³³S in the d5/2–s1/2–d3/2 shell model with a contact force, spin 1/2

³³S is modelled as eight protons and nine neutrons outside an inert ¹⁶O core, in the finite basis of the orbits 0d5/2, 1s1/2 and 0d3/2 at ε = 0, 0.9 and 5.1 MeV. They interact only through the contact force −C b³ δ(r₁ − r₂), for oscillator orbitals of length b, with C = 50 MeV. Bound E, the lowest of the 1,089 levels with spin I = 1/2.

Bounds are rounded outwards (lower ones down, upper ones up). Gaps come from the printed numbers, and each set of other percentages is rounded to sum to 100%, counting any unlisted rest.

Diagonal elements of the interaction V, in MeV:
d5/2–d5/2, J = 0…5: −2.50, −1.36, −0.57, −0.76, −0.24, −1.19
d5/2–s1/2, J = 2, 3: −0.40, −0.99 (T = 0) and −0.60, 0 (T = 1)
d5/2–d3/2, J = 1…4: −3.00, −1.19, −0.62, −1.19 (T = 0) and 0, −0.29, 0, −0.95 (T = 1)
s1/2–s1/2, J = 0, 1: −2.03, −2.03
s1/2–d3/2, J = 1, 2: −0.99, −0.60 (T = 0) and 0, −0.40 (T = 1)
d3/2–d3/2, J = 0…3: −1.67, −1.00, −0.33, −1.00
Between J = 0 pairs in d5/2, s1/2, d3/2, V ≈ [−2.50, −0.86, −2.04; −0.86, −2.03, −0.70; −2.04, −0.70, −1.67].

Average over all determinants of protons (d5/2)⁶ (s1/2)², neutrons (d5/2)⁶ (s1/2)² (d3/2)¹. Pair counts times means of the unrounded V, isospin 0 then 1, are 21·(−1.0715) + 45·(−0.5000) for d5/2–d5/2, 12·(−0.7441) + 36·(−0.2480) for d5/2–s1/2, 3·(−1.2500) + 9·(−0.4167) for d5/2–d3/2, 3·(−2.0338) + 3·(−2.0338) for s1/2–s1/2 and 1·(−0.7441) + 3·(−0.2480) for s1/2–d3/2. With Σε = 8.7, this centroid, taken without regard to spin, is −75.35.

H is the sum over 136 pairs of V + (ε₁ + ε₂)/16, whose lowest eigenvalues, with their (J, T), are at least −4.424 (0, 1), −4.413 (1, 0), −1.753 (3, 0) and −1.643 (2, 1). So E ≥ 136·(−4.424) ≥ −601.67. By Sasaki's bound one pair state holds at most (17 − 1)/2 = 8 pairs, so filling the multiplets gives E ≥ 24·(−4.424) + 24·(−4.413) + 56·(−1.753) + 32·(−1.643) ≥ −362.84.

Minimizing ⟨H⟩ over two-body density matrices that obey necessary conditions gives a lower bound. Coupled to good angular momentum, the matrix has 63 entries, with ⟨I²⟩ = 3/4 and ⟨T²⟩ ≥ 3/4. D, Q and G require ⟨O†O⟩ ≥ 0 for O = aa, a†a† and a†a, and T1 and T2 require ⟨O†O + OO†⟩ ≥ 0 for a†a†a† and a†a†a, in blocks labelled by the rank and isospin of O. Where a row's optimum clearly violates a block not yet imposed, one is named.
conditions | blocks, largest size | E ≥ | gap | violated eigenvalue | time
D | 10, 5 | −411.12 | 7266% | G(1, 0): −26 | 40 ms
DQ | 20, 5 | −108.94 | 754% | G(2, 0): −1.5 | 50 ms
DG | 22, 8 | −82.21 | 178% | Q(0, 1): −0.20 | 80 ms
DQG | 32, 8 | −80.70 | 145% | T2(3/2, 1/2): −0.098 | 90 ms
+T1 | 45, 22 | −80.61 | 143% | T2(3/2, 1/2): −0.065 | 0.2 s
+T2 | 60, 66 | −79.66 | 123% | – | 1 s
From above, diagonalization (13,029 states, 9 s) gives −73.97. So −79.66 ≤ E ≤ −73.97 MeV, with the lower bound from the +T2 row, whose own certificate isn't printed. Gaps to that upper bound are shares of 4.64 MeV, the depth of V's lowest eigenvalue.

In the trial state, the DQG certificate's squares make up its gap of 6.73 MeV (G 66%, Q 34%). Of its 12 G blocks, these matter most. Listed, from unrounded values, are the lowest eigenvalue at the DQ optimum, the MeV lost if the block is dropped, its squares' value in the trial state, and the main transitions in its leading square.
block | eigenvalue | loss | value | transitions
(1, 0) | −1.49 | 5.3 | 0.51 | 62% d3/2→d5/2, 15% d3/2→d3/2, 11% s1/2→s1/2
(1, 1) | −0.62 | 2.0 | 1.33 | 53% d3/2→d5/2, 22% d5/2→d5/2, 15% s1/2→s1/2
(3, 0) | −1.43 | 2.0 | 0.56 | 46% d5/2→d5/2, 35% d3/2→d5/2, 17% d3/2→d3/2
(2, 0) | −1.52 | 1.6 | 1.68 | 36% d3/2→s1/2, 34% s1/2→d5/2, 23% d5/2→s1/2
(4, 0) | −0.60 | 0.19 | 0.16 | 87% d3/2→d5/2, 12% d5/2→d3/2
(2, 1) | −0.25 | 0.10 | 0.16 | 39% d3/2→d5/2, 30% d3/2→s1/2, 18% s1/2→d5/2
(0, 1) | −0.65 | 0.012 | 0.04 | 84% d5/2→d5/2, 11% s1/2→s1/2, 5% d3/2→d3/2

The orbits' occupations (uncertified), and the number of pairs in the fullest J = 0 isotriplet:
optimum | d5/2 | s1/2 | d3/2 | pairs
DQ | 8.86 | 2.64 | 5.51 | 14.65
DQG | 11.06 | 3.62 | 2.32 | 3.53
+T1 | 10.99 | 3.65 | 2.36 | 3.48
+T2 | 11.23 | 3.79 | 1.98 | 3.30
diagonalization | 11.31 | 2.89 | 2.80 | 2.99

The lowest level of each of these spins, with the same H, has these two lower bounds and upper bound:
I | DQG | +T2 | E ≤
1/2 | −80.70 | −79.66 | −73.97
3/2 | −80.40 | −79.35 | −77.63
5/2 | −79.90 | −78.73 | −74.27
7/2 | −79.18 | −77.77 | −73.21
9/2 | −78.20 | −76.49 | −73.50
11/2 | −76.92 | −74.88 | −71.56
13/2 | −75.35 | −72.93 | −68.20
These figures can't order I = 1/2, 5/2 or 7/2 against I = 3/2. Above the I = 3/2 level, I = 9/2 lies at 1.14 to 5.85, I = 11/2 lies at 2.75 to 7.79 and I = 13/2 lies at 4.70 to 11.15 MeV.